Rotational levels of ⁷⁴Ge³⁵Cl⁺ up to J = 80

For the ¹Σ⁺ state of ⁷⁴Ge³⁵Cl⁺, let ρ = r/(2.062 Å) > 0 be the scaled bond length and z = 1 − 1/ρ. At rotational quantum number J, in cm⁻¹,

H_J = 0.167(−d²/dρ² + J(J + 1)/ρ²) + V, V = 397000z² − 399000z³ − 308000z⁴ − 1275000z⁵ + 20000000z⁶.

The constant B = 0.167 belongs to the reduced mass 23.739 u. V was fitted to CCSD(T)/def2-TZVPP energies from 1.88 to 2.36 Å (rms error 1 cm⁻¹ about its unrounded minimum) and made to keep a single well outside that range; the rounded numbers define H_J.

Bound the lowest eigenvalue E(J) for J ≤ 80, and the rotational constant B₀ = 0.167⟨1/ρ²⟩ of the J = 0 state. All claims are about this model, not about experiment.

Bounds, including the coefficients of linear ones, the range of B₀'s percentage change and any figure marked "at least", are rounded outwards (lower ones down, upper ones up). Gaps and percentages come from the printed numbers.

By Sturm's theorem V ≥ 326590z² for all z < 1. The right side is Kratzer's potential, 326590/ρ² − 653180/ρ + 326590. Its 1/ρ² term joins the centrifugal one, leaving a Coulomb problem at any J. With g = 326590/0.167 = 1955628.74 and n = ½ + √(g + (J + ½)²),

E(J) ≥ 326590·(1 − g/n²).

At J = 0, n = 1398.938055 and E ≥ 233.4; at J = 80, n = 1401.253009 and E ≥ 1310.8. The curve 327000(z − 0.0003)² − 1, also under V and with its own g = 1958083.83, gives a lower bound β on the next level when n is raised by 1.

Trial functions ρ^p exp(−bρ) have rational moments. For J = 0 take p = 1541.76 and b = 1540, so that (3083.52 − k)⟨zᵏ⁺¹⟩ = (3.52 − 2k)⟨zᵏ⟩ + k⟨zᵏ⁻¹⟩ and ⟨z⟩ = 0.00114, ⟨z²⟩ = 0.0003249728, ⟨z³⟩ = 6.903×10⁻⁷, ⟨z⁴⟩ = 3.16×10⁻⁷, ⟨z⁵⟩ = 4.37×10⁻¹⁰ and ⟨z⁶⟩ = 5.12×10⁻¹⁰. The kinetic energy is 0.167·1540²/3082.52 = 128.4849 and ⟨V⟩ = 129.0142 − 0.2754 − 0.0973 − 0.0006 + 0.0102. The sum ε, rounded up below, is an upper bound, and with the variance σ² Temple's lower bound is ε − σ²/(β − ε).

J | Kratzer's bound | p | b | ε | σ² | β | Temple's bound
0 | 233.4 | 1541.76 | 1540 | 257.137 | 33.2 | 698.5 | 257.060
20 | 303.5 | 1542 | 1540 | 327.127 | 33.3 | 768.4 | 327.051
40 | 506.8 | 1539.8 | 1537 | 530.292 | 33.4 | 971.1 | 530.215
60 | 842.8 | 1538.1 | 1534 | 866.219 | 33.5 | 1306.3 | 866.142
80 | 1310.8 | 1535.95 | 1530 | 1334.227 | 33.6 | 1773 | 1334.149

At J = 80 the gap between the bounds, relative to the rotational energy 1077, is 2.2% with Kratzer's curve (200 ms) and 0.0072% with Temple's (70 ms, given β). Mixing in the powers ρ^(p−2) to ρ^(p+2) gives [1334.204254, 1334.204270], or 1.5×10⁻⁶% (4 ms, given β, p and b), and with ρ^(p−4) to ρ^(p+4) the gap is 9.3×10⁻⁸% (6 ms). Those nine functions give 257.114388 ≤ E(0) ≤ 257.114389, 327.104727 ≤ E(20) ≤ 327.104728, 530.269323 ≤ E(40) ≤ 530.269324, 866.196433 ≤ E(60) ≤ 866.196434 and 1334.204266 ≤ E(80) ≤ 1334.204267.

H_J is linear in λ = J(J + 1), so E is a minimum of linear functions and concave in λ. It lies above the chord from λ = 0 to 6480, and below the line given by the J = 0 trial function, whose ⟨1/ρ²⟩ is 3080²/(3083.52·3082.52). For all 81 values of J at once,

257.114 + 0.166217λ ≤ E(J) ≤ 257.137 + 0.166673λ.

At J = 40 (λ = 1640) this reads 529.70988 ≤ E ≤ 530.48072. The chord loses 0.56 there, against 23 for Kratzer's curve.

B₀ is the slope at λ = 0, so it lies between the slopes of the chords on either side. The operator is just as well defined for the unphysical λ = ±¼. Thirteen functions give E ≥ 257.0727204202 at λ = −¼, E ≤ 257.1143887228 at 0 and E ≥ 257.1560570164 at ¼, so 0.166673174 ≤ B₀ ≤ 0.166673211. Zero-point motion thus changes the rotational constant of ⁷⁴Ge³⁵Cl⁺ by −0.1958% to −0.1956%. Dunham's first-order estimate, with ω = 2√(0.167·397000) and a₁ = −399000/397000 − 2, is B + 3B²(1 + a₁)/ω = 0.16667424, too high by at least 1.0×10⁻⁶.

Concavity also makes the rigid rotor E(0) + B₀λ an upper bound. Its certified excess, beside the usual centrifugal estimate (0.167²/397000)λ², is:

J | excess | estimate
20 | [0.012393, 0.012411] | 0.01239199
40 | [0.189069, 0.189133] | 0.188943
60 | [0.94177, 0.94191] | 0.941032
80 | [2.95228, 2.95254] | 2.94980

At J = 80 the estimate is too low by at least 0.0024.

Gaps and ratios use the printed bounds unless stated. Intermediate decimals and uncertified values are each rounded from full precision.